Can He₂H₃⁶⁺ as a trigonal umbrella hold together at any size?

Nucleus 1 (charge 2) is at (0,0,0); nuclei 2–4 (charge 1) are at height z = −0.5a, 0.6a from the z axis, at azimuths 0°, 120° and 240°; nucleus 5 (charge 2) is at (0,0,0.6a). They are held fixed. An electron in ℝ³, at distances r₁, …, r₅ from them, has H = −½Δ − 2/r₁ − 1/r₂ − 1/r₃ − 1/r₄ − 2/r₅ in atomic units. Does its ground energy E(a), plus the nuclear repulsion, ever fall below He⁺'s −2? If the charges are multiplied by t, below which t* does some size fall under the scaled atom's −2t²?

Bounds are rounded outwards (lower ones down, upper ones up), with coefficients of −1/a² rounded up and sizes after "up to" rounded down. The gap comes from the printed bounds.

The point group C₃v makes the sites within {2–4} equivalent. The repulsion is u/a with u = 4/0.6 + 6/0.781 + 3/1.04 + 6/1.25, which with exact distances is between 22 and 22.1. So He₂H₃⁶⁺ can be bound only where B = a(−2 − E) exceeds u.

Large a. For any vector field F, ‖∇ψ + Fψ‖² ≥ 0 shows that E is above the least value of W = potential + ½div F − ½F². Take F radial, of size Z(1 − r²/(0.3a)²), within 0.3a of each nucleus Z, and zero elsewhere. There the other charges Z′, at distances xa, attract by at most Φ/a + Gr/a², with Φ = Σ Z′/x and G = Σ Z′/(x(x − 0.3)). So W ≥ −Z²/2 − Φ/a − Gr/a² + (Z²r²/2 − 2Zr)/(0.3a)². Minimizing over r leaves −Z²/2 − Φ/a − (2 + 0.09G/Z)²/(0.18a²). Outside, W is harmonic, and it jumps up on leaving a sphere, so it is no lower. With exact distances and Φ and G rounded up, E is above the least of these:
site 1: Φ = 2/0.6 + 3/0.781 ≈ 7.18 and G = 2/(0.6×0.3) + 3/(0.781×0.481) ≈ 19.1, giving −2 − 7.18/a − 45.5/a²;
site 2: Φ = 2/0.781 + 2/1.04 + 2/1.25 ≈ 6.09 and G = 2/(0.781×0.481) + 2/(1.04×0.739) + 2/(1.25×0.953) ≈ 9.61, giving −0.5 − 6.09/a − 45.6/a²;
site 5: Φ = 2/0.6 + 3/1.25 ≈ 5.73 and G = 2/(0.6×0.3) + 3/(1.25×0.953) ≈ 13.63, giving −2 − 5.73/a − 38/a².

Small a. E rises with a (Lieb–Simon) from the united atom's −24.5, so B ≤ u up to a = 22/22.5 ≥ 0.97. Birman–Schwinger floors carry that on. They keep 2 shells of Sturmians a site, and overstate the attraction by giving all later shells the next one's strength, 1/3:
E(0.97) ≥ −9.31 covers a ≤ 22/7.31, so up to 3.
E(3) ≥ −6.78 covers a ≤ 22/4.78, so up to 4.6.
From 4.6 on, the large-a formula gives B ≤ 17.1 ≤ 22. So no size of this He₂H₃⁶⁺ is bound. With 1 shell the steps only get to 2.6. It takes 2 steps with 2 shells (30 ms) and one step with 3 shells (20 ms).

Charges times t, at size a/t, have t² times the energy and t³ times the repulsion, so t* = sup B/u. (Below it the cluster beats one atom and bare nuclei, though it may still break up in other ways.) The floors below use 14 shells, or where starred Neumann bracketing with a sphere around each nucleus. Between rows E rises, and a²E lies above its chord, being a minimum of functions linear in a. That gives a ceiling on B throughout the stretch from the row before. The last column, from Gaussians, is uncertified.
a | E ≥ | B ≤ | B ≤, throughout | B ≈
0.4 | −14.25 | 4.90 | 5.70 | 4.90
0.8 | −9.930 | 6.35 | 6.35 | 6.34
1.2 | −7.809 | 6.98 | 6.98 | 6.97
1.6 | −6.542 | 7.27 | 7.27 | 7.26
2 | −5.698 | 7.40 | 7.41 | 7.38
2.4 | −5.098 | 7.44 | 7.46 | 7.41
3.2 | −4.312 | 7.40 | 7.54 | 7.35
4 | −3.839 | 7.36 | 7.47 | 7.26
4.8 | −3.536 | 7.38 | 7.44 | 7.21
6.4 | −3.182 | 7.57 | 7.72 | 7.18
8 | −2.988 | 7.91 | 7.97 | 7.18
9.6 | −2.874 | 8.40 | 8.40 | 7.18
12 | −2.783 | 9.40 | 9.41 | 7.17
16 | −2.610* | 9.76 | 10.18 | 7.17
Beyond 16, the large-a formula gives B ≤ 10.03. At a = 2.4 a Sturmian trial function has E ≤ −5.075, so B reaches 7.38. The ceiling 10.18 comes from 12 ≤ a ≤ 16, where B is really about 7.17, so most of the slack there is in the floors. So 7.38/22.1 ≤ t* ≤ 10.18/22, or t* is in [0.333, 0.463], a gap of 39% of the lower end.